Raising a lower bound for paired electrons, a few operators at a time: 8 electrons in 8 orbitals of aniline with its C6–H13 bond stretched to 2.05 Å

Aniline (C₆H₇N, SMILES Nc1ccccc1, with its heavy atoms numbered from the left), with its C6–H13 bond stretched from 1.08 to 2.05 Å. Bond lengths in Å: C2–C3, C4–C5, C5–C6 1.39; C3–C4, C6–C7 1.38; C2–C7 1.40. We keep 8 electrons in 8 localized RHF/6-31G orbitals, and freeze the other 42. Filled in the mean field: 1 = σ(C6–H13), 2 = π(C2–C7–C6), 3 = π(C2–C3–C4), 4 = πx(C4–C5–C6). Empty: 5 = σ*(C6–H13), 6 = πx*(C5–C6–C7), 7 = πx*(C3–C4–C5), 8 = π*(C3–C2–C7).

We keep only the states in which every orbital is empty or holds a pair (seniority zero), so that each orbital is a pseudospin. Let b_p remove the pair from orbital p, and n_p = b_p†b_p. Operators on different orbitals commute, b_p b_p = 0 and b_p b_p† = 1 − n_p. Then H = Σ ε_p n_p + Σ_(p<q) [V_pq n_p n_q + K_pq (b_p†b_q + b_q†b_p)], where ε is the energy of a pair, V the repulsion of two pairs and K the exchange integral. It is defined by these rounded values, in millihartree, and any others are zero.
ε1 = −3752, ε2 = −4081, ε3 = −3730, ε4 = −4066, ε5 = −3467, ε6 = −3621, ε7 = −3076, ε8 = −2934
V12 = 950, V13 = 609, V14 = 934, V15 = 1558, V16 = 1205, V17 = 676, V18 = 662, V23 = 946, V24 = 970, V25 = 1050, V26 = 1278, V27 = 882, V28 = 1230, V34 = 967, V35 = 662, V36 = 883, V37 = 1275, V38 = 1231, V45 = 1033, V46 = 1253, V47 = 1249, V48 = 861, V56 = 1377, V57 = 734, V58 = 717, V67 = 1004, V68 = 989, V78 = 991
K12 = 5, K13 = 1, K14 = 4, K15 = 168, K16 = 14, K23 = 24, K24 = 27, K25 = 5, K26 = 74, K27 = 22, K28 = 63, K34 = 26, K35 = 1, K36 = 22, K37 = 73, K38 = 63, K45 = 5, K46 = 70, K47 = 69, K48 = 21, K56 = 17, K67 = 32, K68 = 28, K78 = 28

E₀ is the lowest energy of this H for 4 pairs. Leaving out states can only raise the energy, so a lower bound for this H is not one for the whole active space. ⟨H⟩ is linear in the moments, the expectation values of normal-ordered products. As H is real, we can take the state to be real, so that a product and its adjoint have the same moment. Minimizing ⟨H⟩ over all values of the moments that meet a chosen set of necessary conditions is a semidefinite program, and gives a lower bound (the moment or sum-of-squares hierarchy, or bootstrap).

The conditions that we impose are:
- Products of occupations have the moments of some probability distribution over determinants with 4 pairs. Any other moment has the box bounds ±0.5.
- The square O†O has ⟨O†O⟩ ≥ 0 for every real combination O of the operators in a chosen basis, so that their moment matrix ⟨A†B⟩ is positive semidefinite. The basis can hold products of b, b† and n on up to two orbitals. The matrix has a block for each change in the number of pairs: b (with nb), b† (with nb†), b†b (with 1, n and nn), bb and b†b†. A moment enters the program when it first appears in H or in a condition, so a larger basis can bring new unknowns. So we test a candidate on the known part of its matrix, leaving out the operators whose products with it are new moments.

This H is small enough to diagonalize, so we do that first. To make a trial state, we take the main kets of the exact lowest state, and optimize and round their amplitudes. This trial state, which we don't normalize, gives an upper bound. Its kets list the orbitals that hold a pair.
ψ = 500|1 2 3 4⟩ − 143|2 3 4 5⟩ − 37|1 3 4 6⟩ − 36|1 2 4 7⟩ − 34|1 2 3 6⟩ − 33|1 2 3 7⟩ − 29|1 2 4 8⟩ − 28|1 3 4 8⟩ + 10|3 4 5 6⟩ + 10|2 3 5 7⟩ + 10|2 4 5 7⟩ + 9|2 3 5 6⟩ + 8|2 4 5 8⟩ + 8|3 4 5 8⟩ − 6|1 2 4 6⟩ − 5|1 3 4 7⟩ − 5|1 2 3 8⟩ − 4|2 3 4 6⟩ + 3|1 2 6 7⟩ + 3|1 3 6 7⟩ + 3|1 3 6 8⟩ + 3|1 4 6 8⟩ + 3|1 2 7 8⟩ + 3|1 4 7 8⟩ + 2|1 4 6 7⟩ + 2|1 2 6 8⟩ + 2|1 3 7 8⟩
Its energy is U ≈ −10329.232, and its correlation energy, counted from its first ket, is 76. The orbitals hold 1.85, 1.98, 1.98, 1.98, 0.15, 0.02, 0.02 and 0.01 electrons, each rounded separately. By the gap we mean U minus the lower bound, and by a gain or loss a rise or fall of the lower bound. We also use E₀ to judge our progress and decide when to stop.

We start with these operators in the basis:
Block b: b1, b2, b3, b4, b5, b6, b7, b8
Block b†: b1†, b2†, b3†, b4†, b5†, b6†, b7†, b8†
The bound is then −10335.11.

At each step we look for single operators or small groups that would rule out the current minimizer, and shortlist them, mainly by cheap estimates that use ψ. We try each candidate by solving again, and keep the one that raises the bound most per operator. Those that we show or work through are picked afterwards: the winner, and a sample that favours large gains and violations. Choices are made before rounding, and ties or very near ties are broken arbitrarily. Gains, losses and computed bounds follow from the rounded gaps, so a very small gain or loss shows as zero. Moments, matrix entries, weights and other diagnostics are each rounded from unrounded values, so they can disagree in the last digits, or show as zero when small. Numbers are computed in floating point unless they are called proved. Proved bounds are rounded outwards, and the windows between them come from the printed numbers, as do percentages. By the minimizer we mean the optimal moments, taken near their analytic centre if they aren't unique.

In tables, O combines the new operators, and perhaps some already in the basis, so that its square has a negative average at the minimizer.

Steps 1 to 3, showing only what we keep:
step | gap | add | O | ⟨O†O⟩ | in ψ | gain
1 | 5.88 | n7b8 | b8 − 0.8 n7b8 − 0.6 b7 | −0.0060 | 0.0037 | 1.25
2 | 4.63 | n7b8† | n7b8† + 0.9 b2† | −0.13 | 0.015 | 1.73
3 | 2.899 | n7b6, n8b6 | b6 − 0.8 b8 − 0.8 n8b6 − 0.7 n7b6 | −0.0059 | 0.0057 | 0.690

The dual solution is a certificate: it writes ⟨H⟩ as the bound plus nonnegative terms, such as weighted squares. A term's slack is its value in ψ, so the slacks add up to the gap and show where the bound, or ψ, falls short. In a tight certificate, an operator's square can therefore have a large weight only if the operator nearly annihilates ψ. A certificate's split into squares isn't unique, so squares that we quote in different places can come from different splits. If a square averages to −v at the minimizer, forcing it up to zero should raise the bound by about kv²/2, where k is its stiffness. A new operator often gains more than that, since it allows other squares too. One extra solve gives the stiffness of every square: 1/k = gᵀ(∇²Φ)⁻¹g, where g is the gradient of that average with respect to the independent moments, and Φ = −μ Σ log det is the interior-point solver's barrier, summed over the blocks and scalar inequalities, at the central path's point with μ = gap/200.

Step 4. The gap is 2.209. We try 30 candidates, and show 9.
Slack in each block or other part of the certificate, leaving out any that rounds to zero: determinants 0.63, b 1.31, b† 0.27.
Terms with most slack, taking at most one from each block: the square of n8b6 + 0.92 n7b6 + 0.69 b8 − 0.6 n7b8 + … with weight 124 has 1.1.
(a) The minimizer has ⟨n8b4†b6⟩ = −0.068 (0.00 in ψ; coefficient 0 in ⟨H⟩), ⟨n4n8⟩ = 0.01 and ⟨n6n8⟩ = 0.01. For O = b4b8 + b6b8,
⟨O†O⟩ = ⟨n4n8⟩ + ⟨n6n8⟩ + 2⟨n8b4†b6⟩ = 0.010 + 0.010 − 0.136 = −0.116, against 0.005 in ψ.
Adding b4b8 and b6b8 would give the enlarged matrix the lowest eigenvalue −0.061, whose eigenvector's square has stiffness 250, which suggests a gain of 0.47. They gain 0.267.
(b) The minimizer has ⟨n4⟩ = 0.99 and ⟨n8⟩ = 0.01. For O = n8b6† + 0.9 b4†,
⟨O†O⟩ = [⟨n8⟩ − ⟨n6n8⟩] + 0.81[1 − ⟨n4⟩] + 1.8⟨n8b4†b6⟩ = 0.000 + 0.008 − 0.122 = −0.114, against 0.013 in ψ.
Adding n8b6† would give eigenvalue −0.076 and stiffness 130, so we expect 0.38. It gains 0.316.
Gains from other candidates: b4†b6 and n8 → 0.224; b4†b6, n8 and n4n8 → 0.225; b4†b8 and b6†b8 → 0.275; n7b4 → 0.048; n8b4 → 0.267; n7b3† → 0.188; n6b4† → 0.039.
We keep n8b6†. The new certificate has n8b6† in the square of b3† − 0.7 b4† − 0.16 b1† − 0.06 n8b6† + …, with weight 191.

Step 5. The gap is 1.893. We try 31 candidates, and show 8.
The off-diagonal moments that lower the minimizer's energy most, relative to ψ, are ⟨b4†b6⟩ = −0.077 (−0.067 in ψ; coefficient 140 in ⟨H⟩, counting every term with this moment), ⟨b2†b6⟩ = −0.083 (−0.073 in ψ; coefficient 148 in ⟨H⟩), ⟨b3†b7⟩ = −0.076 (−0.071 in ψ; coefficient 146 in ⟨H⟩) and ⟨b3†b8⟩ = −0.062 (−0.057 in ψ; coefficient 126 in ⟨H⟩).
The minimizer has ⟨n7b3†b6⟩ = 0.050 (0.00 in ψ; coefficient 0 in ⟨H⟩), ⟨n3n7⟩ = 0.00 and ⟨n6n7⟩ = 0.01. For O = n7b3 − 0.9 n7b6,
⟨O†O⟩ = ⟨n3n7⟩ + 0.81⟨n6n7⟩ − 1.8⟨n7b3†b6⟩ = 0.000 + 0.008 − 0.090 = −0.082, against 0.0052 in ψ.
Adding n7b3 would bring in 5 new moments, and give eigenvalue −0.063 and stiffness 1900, so we expect 3.8, except that a gain can't exceed the gap. It gains 0.844.
Other candidates:
add | lowest eigenvector of the enlarged matrix | eigenvalue −v | eigenvector's square in ψ | k | kv²/2 | gain
b3†b6, n3n7 | 0.7 n3n7 − 0.7 b3†b6 | −0.046 | 0.0029 | 3700 | 3.9 | 0.808
n3b8 | 0.8 b8 − 0.6 n3b8 + 0.05 b3 − 0.04 n7b8 + … | −0.0021 | 0.00015 | 70000 | 0.15 | 0.066
n7b3† | 0.8 b3† − 0.7 n7b3† + 0.05 b8† + 0.04 b6† + … | −0.0036 | 0.00094 | 76000 | 0.49 | 0.872
n8b3† | 0.9 n8b3† + 0.3 b3† + 0.08 b8† + … | −0.0048 | 0.00065 | 11000 | 0.13 | 0.062
n7b6† | 0.7 n7b6† − 0.4 b3† + 0.4 b2† + 0.4 b4† + … | −0.085 | 0.0051 | 940 | 3.4 | 0.931
b3b7, b6b7 | 0.7 b3b7 − 0.7 b6b7 | −0.046 | 0.0028 | 3700 | 3.9 | 0.808
b3†b7†, b6†b7†, b7†b8† | b3†b7† + 0.06 b7†b8† + 0.06 b6†b7† | −0.0070 | 0.0022 | 23000 | 0.56 | 0.218
We keep n7b6†.

Step 6. The gap is 0.962. We try 24 candidates, and show 10.
Terms with most slack: the square of b6 + 0.98 b7 + 0.68 b8 + 0.22 b5 + … with weight 294 has 0.17; 41⟨n1n2n3n7⟩ has 0.16.
Off the diagonal, the energy is lowered most by ⟨b4†b7⟩ = −0.070 (−0.066 in ψ; coefficient 138 in ⟨H⟩), ⟨b2†b8⟩ = −0.059 (−0.056 in ψ; coefficient 126 in ⟨H⟩), ⟨b2†b7⟩ = −0.017 (−0.010 in ψ; coefficient 44 in ⟨H⟩) and ⟨b4†b6⟩ = −0.0691 (−0.0668 in ψ; coefficient 140 in ⟨H⟩).
The minimizer has ⟨n3n8⟩ = 0.0068 (0.003 in ψ), ⟨n8⟩ = 0.0071 and ⟨b3†b8⟩ = −0.057. For O = n8b3† + 0.06 b8†,
⟨O†O⟩ = [⟨n8⟩ − ⟨n3n8⟩] + 0.0036[1 − ⟨n8⟩] + 0.12⟨b3†b8⟩ = 0.0003 + 0.0036 − 0.0068 = −0.0029, against 0.00006 in ψ.
Adding n8b3† would bring in 6 new moments, and give eigenvalue −0.0040 and stiffness 1600, so we expect 0.013. It gains 0.012.
Other candidates:
add | eigenvector | −v | in ψ | k | kv²/2 | gain
1, b2†b7 | b2†b7 + 0.017 | −0.00029 | 0.00014 | 630000 | 0.026 | 0.005
n2, b2†b7 | b2†b7 + 0.017 n2 | −0.00029 | 0.00014 | 630000 | 0.026 | 0.006
n2b7 | 0.7 b7 − 0.7 n2b7 + 0.03 n7b8 + 0.03 n7b6 + … | −0.00015 | 0.000072 | 2400000 | 0.027 | 0.006
n3b6 | 0.6 b6 − 0.6 n3b6 − 0.4 n7b6 − 0.4 n8b6 + … | −0.000076 | 0.000024 | 11000000 | 0.032 | 0.041
n8b2 | 0.7 n8b2 + 0.7 n8b6 + 0.1 b6 − 0.04 b8 + … | −0.00065 | 0.0015 | 10000 | 0.002 | 0.010
n6b2† | 0.9 n6b2† + 0.4 b2† + 0.1 b6† + 0.04 n7b6† + … | −0.0041 | 0.00052 | 1600 | 0.013 | 0.012
n7b2† | 0.8 n7b2† + 0.5 b2† + 0.1 n7b6† + 0.09 n7b8† + … | −0.00080 | 0.00020 | 190000 | 0.061 | 0.018
n7b4† | 0.8 n7b4† + 0.5 b4† + 0.1 b7† + 0.04 b6† + … | −0.0045 | 0.00018 | 1400 | 0.014 | 0.012
b2b8, b6b8 | 0.7 b2b8 + 0.7 b6b8 | −0.00060 | 0.0014 | 12000 | 0.002 | 0.010
We keep n3b6.

Step 7. The gap is 0.921. We try 44 candidates, and show 7.
Gains from some candidates: n1 and b1†b6 → 0.002; b2†b7 and b6†b7 → 0.000; n3b8 → 0.013; n7b2† → 0.025; n8b3† → 0.012; n7b4† → 0.011; b3†b7† and b7†b8† → 0.012.
A larger group can help where its members can't. So when progress is slow, we may also add many of a block's operators at once, and repeatedly drop those that the certificate needs least. Of the groups along the way that are small enough for one step (never over 14) and keep over 15% of the gain that the pruning starts with, we take the one that gains most per operator. Blocks that lack fewer than four operators are left out. A dash means that the operators added gain too little to be worth pruning, or that pruning left no such group. In blocks b†b, b and b† the pruning starts from only 40 of the missing operators.
block | missing operators | gain from all | group left by pruning | its gain | per operator
b†b | 93 | 0.791 | – | – | –
b | 52 | 0.779 | n1b5, n2b6, n2b8, n3b4, n3b7, n3b8, n4b6, n4b7, n7b4 | 0.124 | 0.014
b† | 53 | 0.779 | n2b3†, n3b2†, n2b4†, n4b2†, n2b6†, n7b2†, n3b4†, n4b3†, n3b6†, n7b3†, n8b3†, n4b6†, n7b4†, n8b4† | 0.219 | 0.016
bb | 28 | 0.012 | – | – | –
b†b† | 28 | 0.032 | – | – | –
We keep n7b2†.

Step 8. The gap is 0.896. We try 27 candidates, and show 10.
Slack by part: determinants 0.43, b 0.34, b† 0.13.
The minimizer has ⟨n2n8⟩ = 0 (0.0034 in ψ). For A = n2b6†, B = n8b6†, C = b6† and D = b2†,
⟨A†A⟩ = ⟨n2⟩ − ⟨n2n6⟩ = 0.98240
⟨A†B⟩ = ⟨n2n8⟩ − ⟨n2n6n8⟩ = 0, ⟨B†B⟩ = ⟨n8⟩ − ⟨n6n8⟩ = 0.00694
⟨A†C⟩ = ⟨n2⟩ − ⟨n2n6⟩ = 0.982404, ⟨B†C⟩ = ⟨n8⟩ − ⟨n6n8⟩ = 0.006943, ⟨C†C⟩ = 1 − ⟨n6⟩ = 0.98935
⟨A†D⟩ = ⟨b2†b6⟩ = −0.07455, ⟨B†D⟩ = ⟨n8b2†b6⟩ = −0.00078, ⟨C†D⟩ = ⟨b2†b6⟩ = −0.07455, ⟨D†D⟩ = 1 − ⟨n2⟩ = 0.0093
So O = A + B − 0.98C + 0.2D has ⟨O†O⟩ = −0.00014, against 0.0036 in ψ.
Adding n2b6† would bring in 7 new moments, and give eigenvalue −0.000055 and stiffness 30000, so we expect less than 0.001. It gains 0.001.
Other candidates:
add | eigenvector | −v | in ψ | k | kv²/2 | gain
n2, b2†b6 | b2†b6 + 0.07 n2 | −0.0032 | 0.00006 | 3600 | 0.018 | 0.013
b2†b6, n2n3 | b2†b6 + 0.08 n2n3 | −0.0032 | 0.00010 | 3300 | 0.017 | 0.013
n3b7 | 0.9 n3b7 − 0.3 n3b6 − 0.3 b6 + 0.3 b7 + … | −0.0017 | 0.0024 | 2300 | 0.003 | 0.007
n3b8 | 0.8 b8 − 0.6 n3b8 − 0.06 n3b6 − 0.05 b6 + … | −0.0018 | 0.00009 | 9700 | 0.016 | 0.013
n4b8 | 0.7 b8 − 0.7 n4b8 + 0.04 n8b6 + … | −0.000078 | 0.000058 | 3300000 | 0.010 | 0.015
n6b2† | 0.9 n6b2† + 0.4 b2† + 0.1 b6† − 0.04 n7b2† + … | −0.0045 | 0.00053 | 1500 | 0.015 | 0.014
n7b4† | 0.8 n7b4† + 0.5 b4† + 0.1 b7† + 0.05 n7b6† + … | −0.0051 | 0.00022 | 1400 | 0.018 | 0.013
n8b4† | n8b4† + 0.1 n8b6† + 0.05 b4† + … | −0.00029 | 0.00013 | 460000 | 0.019 | 0.031
b2†b8†, b6†b8† | b2†b8† + 0.07 b6†b8† | −0.0033 | 0.00010 | 3600 | 0.020 | 0.014
We keep n8b4†.

Step 9. The gap is 0.865. We try 47 candidates, and show 8.
The minimizer has ⟨n2n6⟩ = 0.0082 (0.005 in ψ), ⟨n6⟩ = 0.0107 and ⟨b2†b6⟩ = −0.075. For O = b2†b6 + 0.07,
⟨O†O⟩ = [⟨n6⟩ − ⟨n2n6⟩] + 0.0049 + 0.14⟨b2†b6⟩ = 0.0025 + 0.0049 − 0.0105 = −0.0031, against 0.00012 in ψ.
Adding the constant and b2†b6 would give eigenvalue −0.0031 and stiffness 3600, so we expect 0.017. They gain 0.013.
Other candidates:
add | eigenvector | −v | in ψ | k | kv²/2 | gain
n2, b2†b6 | b2†b6 + 0.07 n2 | −0.0031 | 0.00007 | 3600 | 0.017 | 0.013
b7†b6, n7, n3n7 | 0.8 n3n7 − 0.5 b7†b6 + 0.2 n7 | −0.0015 | 0.0019 | 3500 | 0.004 | 0.007
n3b7 | 0.9 n3b7 − 0.3 n3b6 − 0.3 b6 + 0.3 b7 + … | −0.0018 | 0.0024 | 2300 | 0.004 | 0.007
n8b2† | 0.8 b2† − 0.5 n8b2† − 0.1 b4† + 0.05 b6† + … | −0.0021 | 0.00003 | 9600 | 0.021 | 0.017
n3b6† | 0.6 b2† + 0.6 b4† + 0.4 n3b6† + 0.3 n7b6† + … | −0.00052 | 0.0012 | 41000 | 0.006 | 0.019
n8b3† | 0.9 n8b3† + 0.4 b3† − 0.2 b4† + 0.07 b8† + … | −0.0045 | 0.00035 | 1600 | 0.016 | 0.013
n7b4† | 0.8 n7b4† + 0.5 b4† + 0.1 b7† + 0.06 n7b6† + … | −0.0051 | 0.00023 | 1400 | 0.018 | 0.016
We keep n3b6†. To see why b2† and n3b6† go together, note that b2†|1 3 4 6⟩ = n3b6†|1 2 3 4⟩. These kets have amplitudes −37 and 500 in ψ, so they cancel in b2† + 0.074 n3b6†. Its square averages to 0.0033 in ψ, against 0.0086 for b2† alone. The new certificate has n3b6† in the square of b2† + 0.93 b4† − 0.61 b3† + 0.15 n3b6† + …, with weight 59.

Step 10. The gap is 0.846. We try 47 candidates, and show 8.
(a) The minimizer has ⟨n2n6⟩ = 0.0082 (0.005 in ψ), ⟨n2⟩ = 0.99, ⟨n6⟩ = 0.0106 and ⟨b2†b6⟩ = −0.075. For O = b2†b6 + 0.1 n2,
⟨O†O⟩ = [⟨n6⟩ − ⟨n2n6⟩] + 0.01⟨n2⟩ + 0.2⟨b2†b6⟩ = 0.0024 + 0.0099 − 0.0150 = −0.0027, against 0.00076 in ψ.
Adding n2 and b2†b6 would give eigenvalue −0.0032 and stiffness 4100, so we expect 0.021. They gain 0.013.
(b) The minimizer has ⟨n4n7⟩ = 0.0084 (0.0052 in ψ), ⟨n7⟩ = 0.0105 and ⟨b4†b7⟩ = −0.070. For O = n7b4† + 0.07 b7†,
⟨O†O⟩ = [⟨n7⟩ − ⟨n4n7⟩] + 0.0049[1 − ⟨n7⟩] + 0.14⟨b4†b7⟩ = 0.0021 + 0.0048 − 0.0098 = −0.0029, against 0.00007 in ψ.
Adding n7b4† would bring in 4 new moments, and give eigenvalue −0.0048 and stiffness 1600, so we expect 0.018. It gains 0.022.
(c) The minimizer has ⟨n3⟩ = 0.99, ⟨n2n8⟩ = 0, ⟨n2n3n8⟩ = 0, ⟨n3b2†b6⟩ = −0.074 and ⟨n8b2†b6⟩ = −0.0011. For O = b2†b6 + 0.3 n2n8 + 0.1 n3,
⟨O†O⟩ = [⟨n6⟩ − ⟨n2n6⟩] + 0.09⟨n2n8⟩ + 0.01⟨n3⟩ + 0.6⟨n8b2†b6⟩ + 0.2⟨n3b2†b6⟩ + 0.06⟨n2n3n8⟩ = 0.0024 + 0.0000 + 0.0099 − 0.0007 − 0.0148 + 0.0000 = −0.0032, against 0.0010 in ψ.
Adding b2†b6, n3 and n2n8 would give eigenvalue −0.0034 and stiffness 3900, so we expect 0.023. They gain 0.014.
Gains from other candidates: n2b6 → 0.013; n3b8 → 0.013; n4b7 → 0.012; n8b2† → 0.021; b2†b8† and b6†b8† → 0.013.
We keep n7b4†. Note that n7b4†|1 2 3 7⟩ = b7†|1 2 3 4⟩. These kets have amplitudes −33 and 500 in ψ, so they cancel in n7b4† + 0.066 b7†. Its square averages to 0.000055 in ψ, against 0.0044 for n7b4† alone. The new certificate has n7b4† in the square of n7b4† − 0.49 b4† − 0.43 n7b2† + 0.04 b7† + …, with weight 226.

Step 11. The gap is 0.824. We try 28 candidates, and show 8.
The minimizer has ⟨n8⟩ = 0.0071 (0.0066 in ψ) and ⟨b2†b4⟩ = 0.0069 (0.0060 in ψ; coefficient 54 in ⟨H⟩). For A = b2†b8†, B = b4†b8† and C = b6†b8†,
⟨A†A⟩ = 1 − ⟨n2⟩ − ⟨n8⟩ + ⟨n2n8⟩ = 0.00543
⟨A†B⟩ = ⟨b2†b4⟩ − ⟨n8b2†b4⟩ = 0.00614, ⟨B†B⟩ = 1 − ⟨n4⟩ − ⟨n8⟩ + ⟨n4n8⟩ = 0.0098
⟨A†C⟩ = ⟨b2†b6⟩ − ⟨n8b2†b6⟩ = −0.0738, ⟨B†C⟩ = ⟨b4†b6⟩ − ⟨n8b4†b6⟩ = −0.069, ⟨C†C⟩ = 1 − ⟨n6⟩ − ⟨n8⟩ + ⟨n6n8⟩ = 0.98
So O = A − 0.2B + 0.06C has ⟨O†O⟩ = −0.00031, against 0.000036 in ψ.
Adding b2†b8†, b4†b8† and b6†b8† would give eigenvalue −0.00029 and stiffness 550000, so we expect 0.023. They gain 0.024.
Other candidates:
add | eigenvector | −v | in ψ | k | kv²/2 | gain
n7b3 | 0.6 n7b8 + 0.4 b8 − 0.4 b7 + 0.3 n7b3 + … | −0.00031 | 0.00020 | 180000 | 0.009 | 0.053
n7b3, n7b4 | 0.5 n7b3 − 0.5 n7b4 + 0.4 b8 + 0.4 n7b8 + … | −0.0014 | 0.00007 | 28000 | 0.027 | 0.071
n7b4 | 0.5 b5 + 0.5 n7b6 − 0.4 b7 + 0.3 n7b4 + … | −0.00039 | 0.00027 | 5700 | <0.001 | 0.046
n3b2† | 0.8 n7b2† + 0.5 n3b2† − 0.3 b2† − 0.2 b3† + … | −0.000076 | 0.000058 | 2100000 | 0.006 | 0.007
n8b3† | 0.9 n8b3† − 0.3 b4† + 0.3 b3† − 0.3 n8b4† + … | −0.000083 | 0.00020 | 190000 | 0.001 | 0.001
n8b5† | 0.9 n8b4† − 0.4 n8b5† + 0.1 b4† + 0.06 n8b6† + … | −0.00074 | 0.0012 | 290 | <0.001 | 0.000
b3b7, b4b7, b7b8 | 0.7 b7b8 + 0.6 b3b7 − 0.5 b4b7 | −0.00072 | 0.000057 | 53000 | 0.014 | 0.013
We keep n7b3.

Step 12. The gap is 0.771. We try 48 candidates, and show 9.
(a) The minimizer has ⟨n7b4†b6⟩ = −0.00112 (−0.0004 in ψ; coefficient 0 in ⟨H⟩), ⟨n7b3†b4⟩ = 0.00506 (0.0047 in ψ; coefficient 0 in ⟨H⟩), ⟨n3n7⟩ = 0.0048, ⟨n4n7⟩ = 0.0054, ⟨n6n7⟩ = 0.00022 and ⟨n7b3†b6⟩ = −0.00068. For O = n7b6 + 0.8 n7b4 − 0.7 n7b3,
⟨O†O⟩ = ⟨n6n7⟩ + 0.64⟨n4n7⟩ + 0.49⟨n3n7⟩ + 1.6⟨n7b4†b6⟩ − 1.4⟨n7b3†b6⟩ − 1.12⟨n7b3†b4⟩ = 0.00022 + 0.00346 + 0.00235 − 0.00179 + 0.00095 − 0.00567 = −0.00048, against 0.00015 in ψ.
Adding n7b4 would give eigenvalue −0.00069 and stiffness 2900, so we expect 0.001. It gains 0.018.
(b) The minimizer has ⟨n8⟩ = 0.0070 (0.0066 in ψ) and ⟨b2†b4⟩ = 0.0069 (0.0060 in ψ; coefficient 54 in ⟨H⟩). For A = b2†, B = n8b2†, C = b4† and D = b6†,
⟨A†A⟩ = 1 − ⟨n2⟩ = 0.00938
⟨A†B⟩ = ⟨n8⟩ − ⟨n2n8⟩ = 0.003919, ⟨B†B⟩ = ⟨n8⟩ − ⟨n2n8⟩ = 0.00392
⟨A†C⟩ = ⟨b2†b4⟩ = 0.00689, ⟨B†C⟩ = ⟨n8b2†b4⟩ = 0.00081, ⟨C†C⟩ = 1 − ⟨n4⟩ = 0.0099
⟨A†D⟩ = ⟨b2†b6⟩ = −0.0747, ⟨B†D⟩ = ⟨n8b2†b6⟩ = −0.0013, ⟨C†D⟩ = ⟨b4†b6⟩ = −0.0694, ⟨D†D⟩ = 1 − ⟨n6⟩ = 0.989
So O = A − 0.9B − 0.2C + 0.06D has ⟨O†O⟩ = −0.00017, against 0.000084 in ψ.
Adding n8b2† would bring in 5 new moments, and give eigenvalue −0.00015 and stiffness 1400000, so we expect 0.016. It gains 0.023.
Gains from other candidates: n3b8 → 0.008; n7b1† → 0.001; n2b4† → 0.020; n2b6† and n6b2† → 0.017; n7b3† → 0.019; b1b7, b3b7 and b4b7 → 0.001; b2b8 and b6b8 → 0.006.
We keep n8b2†.

Step 13. The gap is 0.748. We try 30 candidates, and show 11.
(a) The minimizer has ⟨n8b2†b5⟩ = −0.0047 (0.000 in ψ; coefficient 0 in ⟨H⟩), ⟨n1⟩ = 0.924, ⟨n5⟩ = 0.0760, ⟨n2n8⟩ = 0.003, ⟨b1†b5⟩ = −0.2649 and ⟨n8b1†b2⟩ = 0.001. For O = b5 + 0.7 n8b2 + 0.3 b1,
⟨O†O⟩ = ⟨n5⟩ + 0.49⟨n2n8⟩ + 0.09⟨n1⟩ + 1.4⟨n8b2†b5⟩ + 0.6⟨b1†b5⟩ + 0.42⟨n8b1†b2⟩ = 0.0760 + 0.0015 + 0.0832 − 0.0066 − 0.1589 + 0.0004 = −0.0044, against 0.0019 in ψ.
Adding n8b2 would bring in the new moment ⟨n7n8b2†b3⟩, and give eigenvalue −0.0032 and stiffness 550, so we expect 0.003. It gains 0.045.
(b) The minimizer has ⟨n7b1†b3⟩ = 0.0126 (0.000 in ψ; coefficient 0 in ⟨H⟩), ⟨n3⟩ = 0.991, ⟨n7⟩ = 0.010 and ⟨n1n7⟩ = 0.005. For O = n7b1† − 0.9 b3†,
⟨O†O⟩ = [⟨n7⟩ − ⟨n1n7⟩] + 0.81[1 − ⟨n3⟩] − 1.8⟨n7b1†b3⟩ = 0.0050 + 0.0073 − 0.0227 = −0.0104, against 0.0077 in ψ.
Adding n7b1† would bring in 5 new moments, and give eigenvalue −0.011 and stiffness 34, so we expect 0.002. It gains 0.004.
Gains from other candidates: the constant, b1†b7 and b3†b7 → 0.001; n3b5 → 0.001; n7b4 → 0.026; n7b5 → 0.005; n8b1† → 0.000; n2b6† and n6b2† → 0.011; n7b3† → 0.011; n7b5† → 0.005; b2b8, b3b8 and b6b8 → 0.025.
We keep n8b2.

Step 14. The gap is 0.703. We try 31 candidates, and show 9.
Terms with most slack: 41⟨n1n2n3n7⟩ has 0.16; the square of b6 + 0.4 b7 + 0.26 b8 − 0.26 n8b6 + … with weight 772 has 0.13; 45⟨n1n3n4n8⟩ has 0.13.
(a) The minimizer has ⟨n7b4†b5⟩ = −0.0074 (0.000 in ψ; coefficient 0 in ⟨H⟩), ⟨n7⟩ = 0.0103, ⟨n4n7⟩ = 0.0051 and ⟨n5n7⟩ = 0.0050. For O = n7b4† + n7b5†,
⟨O†O⟩ = [⟨n7⟩ − ⟨n4n7⟩] + [⟨n7⟩ − ⟨n5n7⟩] + 2⟨n7b4†b5⟩ = 0.0052 + 0.0053 − 0.0148 = −0.0043, against 0.013 in ψ.
Adding n7b5† would bring in 5 new moments, and give eigenvalue −0.0082 and stiffness 210, so we expect 0.007. It gains 0.009.
(b) The minimizer has ⟨n7b1†b3⟩ = 0.0078 (0.000 in ψ; coefficient 0 in ⟨H⟩), ⟨n1⟩ = 0.9240, ⟨n5⟩ = 0.076, ⟨n3n7⟩ = 0.005, ⟨b1†b5⟩ = −0.265 and ⟨n7b3†b5⟩ = −0.002. For O = b1† − 0.7 n7b3† + 0.3 b5†,
⟨O†O⟩ = [1 − ⟨n1⟩] + 0.49[⟨n7⟩ − ⟨n3n7⟩] + 0.09[1 − ⟨n5⟩] − 1.4⟨n7b1†b3⟩ + 0.6⟨b1†b5⟩ − 0.42⟨n7b3†b5⟩ = 0.0760 + 0.0026 + 0.0832 − 0.0109 − 0.1590 + 0.0008 = −0.0073, against 0.0028 in ψ.
Adding n7b3† would bring in the new moment ⟨n7n8b3†b4⟩, and give eigenvalue −0.0070 and stiffness 45, so we expect 0.001. It gains 0.002. The new minimizer satisfies this square mainly by moving ⟨n7b1†b3⟩ from 0.0078 to 0.
(c) The minimizer has ⟨n5⟩ = 0.0760 and ⟨n7b1†b4⟩ = 0.002. For O = b5 + 0.7 n7b4 + 0.3 b1,
⟨O†O⟩ = ⟨n5⟩ + 0.49⟨n4n7⟩ + 0.09⟨n1⟩ + 1.4⟨n7b4†b5⟩ + 0.6⟨b1†b5⟩ + 0.42⟨n7b1†b4⟩ = 0.0760 + 0.0025 + 0.0832 − 0.0104 − 0.1590 + 0.0008 = −0.0069, against 0.0028 in ψ.
Adding n7b4 would give eigenvalue −0.0057 and stiffness 730, so we expect 0.012. It gains 0.048.
Gains from other candidates: the constant, b1†b7 and b3†b7 → 0.001; n8b3 → 0.019; n8b3† → 0.002; n4b6† and n6b4† → 0.020; b2b7, b4b7 and b6b7 → 0.009; b3b7, b4b7 and b6b7 → 0.011.
We keep n7b4.

Step 15. The gap is 0.655. We try 48 candidates, and show 4.
Off the diagonal, the energy is lowered most by ⟨b4†b7⟩ = −0.069 (−0.066 in ψ; coefficient 138 in ⟨H⟩), ⟨b2†b8⟩ = −0.0588 (−0.0556 in ψ; coefficient 126 in ⟨H⟩) and ⟨b1†b5⟩ = −0.2649 (−0.2641 in ψ; coefficient 336 in ⟨H⟩).
Gains from some candidates: n8b3 → 0.014; n3b2† → 0.003; n4b6† and n6b4† → 0.002; b3†b4† and b3†b6† → 0.001.
We again add many operators at once and prune them. In blocks b†b, b and b† the pruning starts from only 40 of the missing operators.
block | missing operators | gain from all | group left by pruning | its gain | per operator
b†b | 93 | 0.525 | – | – | –
b | 49 | 0.521 | – | – | –
b† | 48 | 0.517 | n7b1†, n2b6†, n7b3†, n7b5†, n6b8† | 0.171 | 0.034
bb | 28 | 0.002 | – | – | –
b†b† | 28 | 0.002 | – | – | –
We keep n7b1†, n2b6†, n7b3†, n7b5† and n6b8†.

Step 16. The gap is 0.484. We try 31 candidates, and show 10.
Slack by part: determinants 0.211, b 0.167, b† 0.106.
Terms with most slack: 45⟨n1n3n4n8⟩ has 0.13; the square of b6 − 0.34 n3b6 + 0.32 b7 + 0.24 b8 + … with weight 886 has 0.09.
(a) The minimizer has ⟨n2b6†b7⟩ = 0.0102 (0.005 in ψ; coefficient 0 in ⟨H⟩), ⟨n7⟩ = 0.010 and ⟨n2n6⟩ = 0.0048. For O = n2b6 − 0.8 b7,
⟨O†O⟩ = ⟨n2n6⟩ + 0.64⟨n7⟩ − 1.6⟨n2b6†b7⟩ = 0.0048 + 0.0064 − 0.0163 = −0.0051, against 0.0025 in ψ.
Adding n2b6 would give eigenvalue −0.0055 and stiffness 250, so we expect 0.004. It gains 0.044.
(b) The minimizer has ⟨n6b5†b8⟩ = −0.022 (0.000 in ψ; coefficient 0 in ⟨H⟩), ⟨n6⟩ = 0.011, ⟨n8⟩ = 0.007, ⟨n5n8⟩ = 0.003 and ⟨n6n8⟩ = 0.000. For O = n8b5† + 0.9 n6b8†,
⟨O†O⟩ = [⟨n8⟩ − ⟨n5n8⟩] + 0.81[⟨n6⟩ − ⟨n6n8⟩] + 1.8⟨n6b5†b8⟩ = 0.004 + 0.009 − 0.040 = −0.027, against 0.014 in ψ.
Adding n8b5† would bring in 7 new moments, and give eigenvalue −0.016 and stiffness 5.5, so we expect 0.001. It gains 0.002. The new minimizer satisfies this square mainly by moving ⟨n6b5†b8⟩ from −0.022 to −0.002.
Gains from other candidates: n2b8 → 0.013; n6b5 → 0.001; n6b5 and n6b8 → 0.037; n6b8 → 0.037; n7b5 → 0.001; n6b1† → 0.003; n6b5† → 0.001; b2†b6†, b2†b8† and b6†b8† → 0.016.
We keep n2b6. Note that n2b6|1 2 3 6⟩ = b4|1 2 3 4⟩. These kets have amplitudes −34 and 500 in ψ, so they cancel in n2b6 + 0.068 b4. Its square averages to 0.00023 in ψ, against 0.0047 for n2b6 alone. The new certificate has n2b6 in the square of n2b6 − 0.52 b6 + 0.32 n3b6 + 0.05 b4 + …, with weight 468.

Step 17, showing only what we keep:
step | gap | add | O | ⟨O†O⟩ | in ψ | gain
17 | 0.440 | n6b8 | b5 + n6b8 + 0.3 b1 | −0.0047 | 0.00032 | 0.017

Step 18. The gap is 0.423. We try 48 candidates, and show 4.
Gains from some candidates: b1†b6, n7 and n2n7 → 0.000; n7b5 → 0.001; n3b4† → 0.004; n8b3† → 0.006.
We again add many operators at once and prune them. In blocks b†b, b and b† the pruning starts from only 40 of the missing operators.
block | missing operators | gain from all | group left by pruning | its gain | per operator
b†b | 93 | 0.293 | – | – | –
b | 47 | 0.291 | n1b5, n4b2, n4b5, n4b6, n4b8, n6b2, n7b2, n7b5, n8b4 | 0.043 | 0.0048
b† | 43 | 0.288 | n2b1†, n3b1†, n4b1†, n5b1†, n6b1†, n8b1†, n3b7†, n8b3†, n8b5†, n8b7† | 0.162 | 0.016
bb | 28 | 0.006 | – | – | –
b†b† | 28 | 0.000 | – | – | –
We keep n2b1†, n3b1†, n4b1†, n5b1†, n6b1†, n8b1†, n3b7†, n8b3†, n8b5† and n8b7†.

With 32 operators added, the bound is −10329.493 and the gap is 0.261. We stop here, because little is left to gain in this way.

Gains from completing one block: b†b → 0.131; b → 0.130; b† → 0.126; bb → 0.089; b†b† → 0.076.
Putting every allowed operator into the basis would leave a gap of 0.130.

A cheaper search takes the candidate with the highest score per operator at each step, without trying the others. Let −v be the lowest eigenvalue that the candidate's block would have at the minimizer, and s the average in ψ of that eigenvector's square. From the same start, each score picks up to 13 operators, and stops sooner if it finds no candidate that fits. These are its picks, and the gap after each:
By the violation v: n2b4† and n4b2† → 3.85; n4b2 → 2.791; n2b3† and n3b2† → 2.781; n3b2 → 2.610; n3b4† → 1.685; n3b4 → 0.961; n3b7 → 0.947; n2b4 → 0.906; n2b3 → 0.887; n2b6 → 0.877; n2b1 → 0.865.
By the relative violation v/(v + s): n7b8 → 4.63; n7b8† → 2.899; n7b3† → 2.864; n7b6 → 2.296; n7b5 → 2.266; n7b1 → 2.101; n7b4† → 2.089; n7b2† → 2.084; n7b4 → 1.977; n2b4† → 1.641; n2b4 → 1.434; n4b8 → 1.418; n7b3 → 1.407.
By their product v²/(v + s): n2b4† and n4b2† → 3.85; n4b2 → 2.791; n2b3† and n3b2† → 2.781; n3b2 → 2.610; n3b4† → 1.685; n3b4 → 0.961; n3b7 → 0.947; n2b4 → 0.906; n2b3 → 0.887; n2b6 → 0.877; n2b6† → 0.845.
By the estimate kv²/2, capped at gap × v/(v + s): n7b8 → 4.63; n7b8† → 2.899; n7b6 and n8b6 → 2.209; n8b4 → 1.942; n7b3 → 1.524; n8b6† → 1.049; n7b6† → 0.956; n7b4† → 0.920; n2b7 → 0.912; n4b8 → 0.901; n6b3† → 0.887; n3b6 → 0.848.
The search above left 0.748 after 13 operators.

The sum-of-squares certificate for the conditions that we chose, rounded to rational numbers and verified in exact arithmetic, proves E₀ ≥ −10329.493. These are some of its main squares:
weight | operator | slack
939 | b3† − 0.77 n7b3† − 0.43 n8b3† − 0.1 n8b4† + … | 0.013
765 | b6 − 0.61 n2b6 − 0.51 n3b6 − 0.32 n8b6 + … | 0.006
747 | b2† − 0.34 n8b2† − 0.19 n7b2† + 0.14 n2b6† + … | 0.022
729 | b7 + 0.12 n7b6 − 0.1 n7b3 + 0.09 n7b8 + … | 0.024
304 | n5b1† − 0.22 n6b1† + 0.21 b5† + 0.19 n7b1† + … | 0.024
74 | b5 + 0.29 b1 + 0.13 n3b6 − 0.07 n6b8 + … | 0.006
Note that b2†|1 3 4 6⟩ = n2b6†|1 2 3 4⟩. These kets have amplitudes −37 and 500 in ψ, so they cancel in b2† + 0.074 n2b6†. Its square averages to 0.0032 in ψ, against 0.0086 for b2† alone.

With the trial state, we have proved −10329.493 ≤ E₀ ≤ −10329.231, a window of 0.262, or 0.34% of ψ's correlation energy. Our earlier diagonalization gave E₀ ≈ −10329.362, so the lower bound is off by 0.131 and the upper by 0.131.